A three-state model of the valence population of Mn in sextet MnH⁺, bounded by hand

MnH⁺ has a bond of 1.61 Å, with z pointing from Mn to H. Take the Coulomb Hamiltonian Ĥ of 7 electrons (18 more are frozen) in 7 orbitals: 6σ² 1δ² 3π² 7σ¹ of Hartree–Fock (ROHF) in def2-TZVP, and the virtual combination closest to the MINAO space. A is the valence population of Mn, the number of electrons in its atomic orbitals. Atomic orbitals are the valence MINAO functions, projected on the active orbitals and Löwdin-orthogonalized.

Keep only the ROHF determinant Φ and the normalized parts 6σ² → 8σ² of ĤΦ and 6σ → 8σ of AΦ. In that order, rounding defines a finite model. With rows separated by semicolons, the energy above Φ's, in 0.01 Eh, is
H = [0, 8, 0; 8, 66, 11; 0, 11, 34],
and A = 5.6085 + 0.01B, with
B = [0, 0, 63; 0, 78, 63; 63, 63, 39].
Enclose ⟨B⟩ in the lowest eigenvector ψ of H, whose eigenvalue is E₀. Bounds are rounded outwards.

The bounds on s² and 2sΔ, and the second proof's energy U, are rounded up before they are used. Widths and the percentage come from the printed numbers.

Without its first row and column, H has Gershgorin discs that start at 66 − 11 = 55 and 34 − 11 = 23. By interlacing, its second eigenvalue is at least β = 23. The discs of B give −87 ≤ B ≤ 165. A trial vector with mean energy U and variance σ² is within an angle of ψ whose sine s obeys s² ≤ σ²/(σ² + (β − U)²). If B has mean b and variance Δ² in it, splitting ψ along and across it gives b − 2sΔ − s²(b + 87) ≤ ⟨B⟩ ≤ b + 2sΔ + s²(165 − b).

Φ itself has U = b = 0, σ² = 8² = 64 and Δ² = 63² = 3969. So s² ≤ 64/(64 + 23²) ≈ 0.108, 2sΔ ≤ 41.5, and ⟨B⟩ lies in [−51, 60].

First-order perturbation theory gives (1, −8/66, 0/34), and 20 times that rounds to v = (20, −2, 0). Then v·v = 404, Hv = (−16, 28, −22) and Bv = (0, −156, 1134), so U = −376/404 ≈ −0.93069, σ² = 1524/404 − U² ≈ 2.9061, b = 312/404 ≈ 0.772 and Δ² = 1310292/404 − b² ≈ 3243. So s² ≤ 2.9061/(2.9061 + 23.931²) ≈ 0.00505, 2sΔ ≤ 8.10, and ⟨B⟩ lies in [−8, 10].

Correcting each entry but the first by its residual over H_ii − U gives (20, −2 − 26.1/66.9, 22/34.9), and 5 times that rounds to v = (100, −12, 3). Then v·v = 10153, Hv = (−96, 41, −30) and Bv = (189, −747, 5661), so U = −10182/10153 ≈ −1.002856, σ² = 11797/10153 − U² ≈ 0.15620, b = 44847/10153 ≈ 4.417 and Δ² = 32640651/10153 − b² ≈ 3195. So s² ≤ 0.15620/(0.15620 + 24.003²) ≈ 0.000272, 2sΔ ≤ 1.87, and ⟨B⟩ lies in [2.5, 6.4].

Correcting each entry but the first by its residual over H_ii − U gives (100, −12 − 29/67, 3 + 27/35), and 5 times that rounds to v = (500, −62, 19). Then v·v = 254205, Hv = (−496, 117, −36) and Bv = (1197, −3639, 28335), so U = −255938/254205 ≈ −1.0068173, σ² = 261001/254205 − U² ≈ 0.013053, b = 1362483/254205 ≈ 5.360 and Δ² = 817547355/254205 − b² ≈ 3187. So s² ≤ 0.013053/(0.013053 + 24.007²) ≈ 2.27×10⁻⁵, 2sΔ ≤ 0.538, and ⟨B⟩ lies in [4.8, 6.0].

A second proof needs no gap. If H + λB − L is positive, its mean in ψ gives λ⟨B⟩ ≥ L − E₀ ≥ L − U, with U = −1.00681 from the last v. Each L is just under the lowest eigenvalue of H + λB, found numerically, at the best of 12 round λ of each sign. For λ = 0.002 and L = −0.99636 that matrix is [0.99636, 8, 0.126; 8, 67.15236, 11.126; 0.126, 11.126, 35.07436]. Eliminating from the last row up, exactly but shown rounded, leaves [0.995907, 7.960031; 7.960031, 63.623062], and finally 0.995907 − 7.960031²/63.623062 ≈ 9×10⁻⁶. All pivots are positive, so ⟨B⟩ ≥ (−0.99636 + 1.00681)/0.002 = 5.225.

For λ = −0.002 and L = −1.01859 that matrix is [1.01859, 8, −0.126; 8, 66.86259, 10.874; −0.126, 10.874, 34.94059]. Eliminating from the last row up, exactly but shown rounded, leaves [1.018136, 8.039213; 8.039213, 63.478449], and finally 1.018136 − 8.039213²/63.478449 ≈ 1×10⁻⁵. All pivots are positive, so ⟨B⟩ ≤ (−1.01859 + 1.00681)/(−0.002) = 5.89.

The second proof's interval is 1.8 times narrower than the first proof's best. Together they put ⟨B⟩ in [5.225, 5.89], and this model's ⟨A⟩ in [5.66075, 5.6674]. Diagonalization (uncertified) gives E₀ = −1.00707, a second eigenvalue of 30.8 against β = 23, and ⟨B⟩ = 5.557, of whose size the width is 12%. With all ⁶A₁ states of these orbitals, ⟨A⟩ would be 5.693; the bounds cover neither the truncation nor the rounding.